Overlapping pair projectors on a graph of eight sites and eight bonds

Each site has d states, and Pᵢⱼ projects two sites on the pair state (i,j) = Σₖ|kk⟩/√d. Enclose the lowest eigenvalue E₀ of
  (a) H = −P₁₂ − P₁₃ − P₂₄ − P₃₄ − P₄₅ − P₅₆ − P₅₇ − P₇₈, with d = 4
  (b) H = −P₁₂ − P₁₃ − P₂₄ − P₃₄ − P₄₅ − P₅₆ − P₅₇ − P₇₈, with d = 5
  (c) H = −2P₁₂ − 4P₁₃ − 4P₂₄ − 2P₃₄ − 4P₄₅ − P₅₆ − P₅₇ − P₇₈, with d = 4
  (d) H = −3P₁₂ − 3P₁₃ − 2P₂₄ − 2P₃₄ − 3P₄₅ − 2P₅₆ − P₅₇ − 3P₇₈, with d = 3

Bounds, including intermediate ones, are rounded outwards (lower ones down, upper ones up). Percentages come from the rounded numbers as printed.

(a) Giving each term its own lowest eigenvalue, E₀ ≥ −8. Two projectors that share a site obey PP′P = P/d², so their ranges overlap by 1/d. Divide each bond's coupling into weights w for its two ends. Around one site, Σ wP is then at most the top eigenvalue of the Gram matrix with diagonal w and other entries √(ww′)/d. That matrix is diagonal plus rank one, so a number λ, no less than any w, is at least that eigenvalue if Σ w/(dλ − (d − 1)w) ≤ 1. Split −H into the left sides of
  P₁₂ + P₁₃ ≤ 1.25, as 1/2 + 1/2 = 1
  P₂₄ + P₃₄ + (1/2)P₄₅ ≤ 1.33, as 1/2.32 + 1/2.32 + 0.5/3.82 ≤ 0.9930
  (1/2)P₄₅ + P₅₆ + (1/2)P₅₇ ≤ 1.13, as 0.5/3.02 + 1/1.52 + 0.5/3.02 ≤ 0.9891
  (1/2)P₅₇ + P₇₈ ≤ 1.06, as 0.5/2.74 + 1/1.24 ≤ 0.9890
So E₀ ≥ −4.77.

For an upper bound, take a + b with a = (1,2)(3,4)(5,6)(7,8), b = (1,3)(2,4)(5,6)(7,8). Two such products, drawn together, form loops, and overlap by d^(loops − pairs). Pᵢⱼ multiplies that by 1 if i and j are an odd number of steps apart on a loop, by 1/d if an even number, and by 1/d² if on different loops. So
  ⟨a|H|a⟩ = −(4 + 4/16) = −17/4
  ⟨a|b⟩ = 1/4, ⟨a|H|b⟩ = −(1/4)(6 + 2/16) = −49/32
  ⟨b|H|b⟩ = −(4 + 4/16) = −17/4
and ⟨H⟩ = [−17/4 + 2·(−49/32) − 17/4]/[1 + 2·(1/4) + 1] = −37/8 = −4.625.

Hence −4.77 ≤ E₀ ≤ −4.625, a gap of 3.5% of the trial energy's depth below the spectrum's mean (at −1/2).

(b) Term by term, E₀ ≥ −8. Split −H into the left sides of
  P₁₂ + P₁₃ ≤ 1.2, as 1/2 + 1/2 = 1
  P₂₄ + P₃₄ + (1/2)P₄₅ ≤ 1.26, as 1/2.3 + 1/2.3 + 0.5/4.3 ≤ 0.9859
  (1/2)P₄₅ + P₅₆ + (1/2)P₅₇ ≤ 1.09, as 0.5/3.45 + 1/1.45 + 0.5/3.45 ≤ 0.9796
  (1/2)P₅₇ + P₇₈ ≤ 1.04, as 0.5/3.2 + 1/1.2 ≤ 0.9896
So E₀ ≥ −4.59.

For an upper bound, take a + b with a = (1,2)(3,4)(5,6)(7,8), b = (1,3)(2,4)(5,6)(7,8). So
  ⟨a|H|a⟩ = −(4 + 4/25) = −104/25
  ⟨a|b⟩ = 1/5, ⟨a|H|b⟩ = −(1/5)(6 + 2/25) = −152/125
  ⟨b|H|b⟩ = −(4 + 4/25) = −104/25
and ⟨H⟩ = [−104/25 + 2·(−152/125) − 104/25]/[1 + 2·(1/5) + 1] = −4.48.

Hence −4.59 ≤ E₀ ≤ −4.48, a gap of 2.6% of the trial energy's depth below the spectrum's mean (at −8/25).

(c) Term by term, E₀ ≥ −19. Split −H into the left sides of
  2P₁₂ + 4P₁₃ ≤ 4.23, as 2/10.92 + 4/4.92 ≤ 0.9962
  4P₂₄ + 2P₃₄ + 3P₄₅ ≤ 4.81, as 4/7.24 + 2/13.24 + 3/10.24 ≤ 0.9966
  P₄₅ + P₅₆ + (1/2)P₅₇ ≤ 1.33, as 1/2.32 + 1/2.32 + 0.5/3.82 ≤ 0.9930
  (1/2)P₅₇ + P₇₈ ≤ 1.06, as 0.5/2.74 + 1/1.24 ≤ 0.9890
So E₀ ≥ −11.43.

For an upper bound, take 4a + 2b + c with a = (1,3)(2,4)(5,6)(7,8), b = (1,3)(2,6)(4,5)(7,8), c = (1,2)(3,4)(5,6)(7,8). So
  ⟨a|H|a⟩ = −(10 + 9/16) = −169/16
  ⟨a|b⟩ = 1/4, ⟨a|H|b⟩ = −(1/4)(14 + 5/16) = −229/64
  ⟨a|c⟩ = 1/4, ⟨a|H|c⟩ = −(1/4)(14 + 5/16) = −229/64
  ⟨b|H|b⟩ = −(9 + 10/16) = −77/8
  ⟨b|c⟩ = 1/16, ⟨b|H|c⟩ = −(1/16)(18 + 1/16) = −289/256
  ⟨c|H|c⟩ = −(6 + 13/16) = −109/16
and ⟨H⟩ = [16·(−169/16) + 16·(−229/64) + 8·(−229/64) + 4·(−77/8) + 4·(−289/256) − 109/16]/[16 + 16·(1/4) + 8·(1/4) + 4 + 4·(1/16) + 1] ≤ −11.1817.

Hence −11.43 ≤ E₀ ≤ −11.1817, a gap of 2.5% of the trial energy's depth below the spectrum's mean (at −19/16).

(d) Term by term, E₀ ≥ −19. Split −H into the left sides of
  3P₁₂ + 3P₁₃ ≤ 4, as 3/6 + 3/6 = 1
  2P₂₄ + 2P₃₄ + (3/2)P₄₅ ≤ 3.09, as 2/5.27 + 2/5.27 + 1.5/6.27 ≤ 0.9983
  (3/2)P₄₅ + 2P₅₆ ≤ 2.38, as 1.5/4.14 + 2/3.14 ≤ 0.9993
  P₅₇ + 3P₇₈ ≤ 3.16, as 1/7.48 + 3/3.48 ≤ 0.9958
So E₀ ≥ −12.63.

For an upper bound, take 2a + 2b + c with a = (1,2)(3,4)(5,6)(7,8), b = (1,3)(2,4)(5,6)(7,8), c = (1,2)(3,6)(4,5)(7,8). So
  ⟨a|H|a⟩ = −(10 + 9/9) = −11
  ⟨a|b⟩ = 1/3, ⟨a|H|b⟩ = −(1/3)(15 + 4/9) = −139/27
  ⟨a|c⟩ = 1/3, ⟨a|H|c⟩ = −(1/3)(13 + 6/9) = −41/9
  ⟨b|H|b⟩ = −(10 + 9/9) = −11
  ⟨b|c⟩ = 1/9, ⟨b|H|c⟩ = −(1/9)(18 + 1/9) = −163/81
  ⟨c|H|c⟩ = −(9 + 10/9) = −91/9
and ⟨H⟩ = [4·(−11) + 8·(−139/27) + 4·(−41/9) + 4·(−11) + 4·(−163/81) − 91/9]/[4 + 8·(1/3) + 4·(1/3) + 4 + 4·(1/9) + 1] ≤ −12.3149.

Hence −12.63 ≤ E₀ ≤ −12.3149, a gap of 3.1% of the trial energy's depth below the spectrum's mean (at −19/9). Numerically (uncertified) E₀ ≈ −12.4925, so the upper bound has 56% of the slack.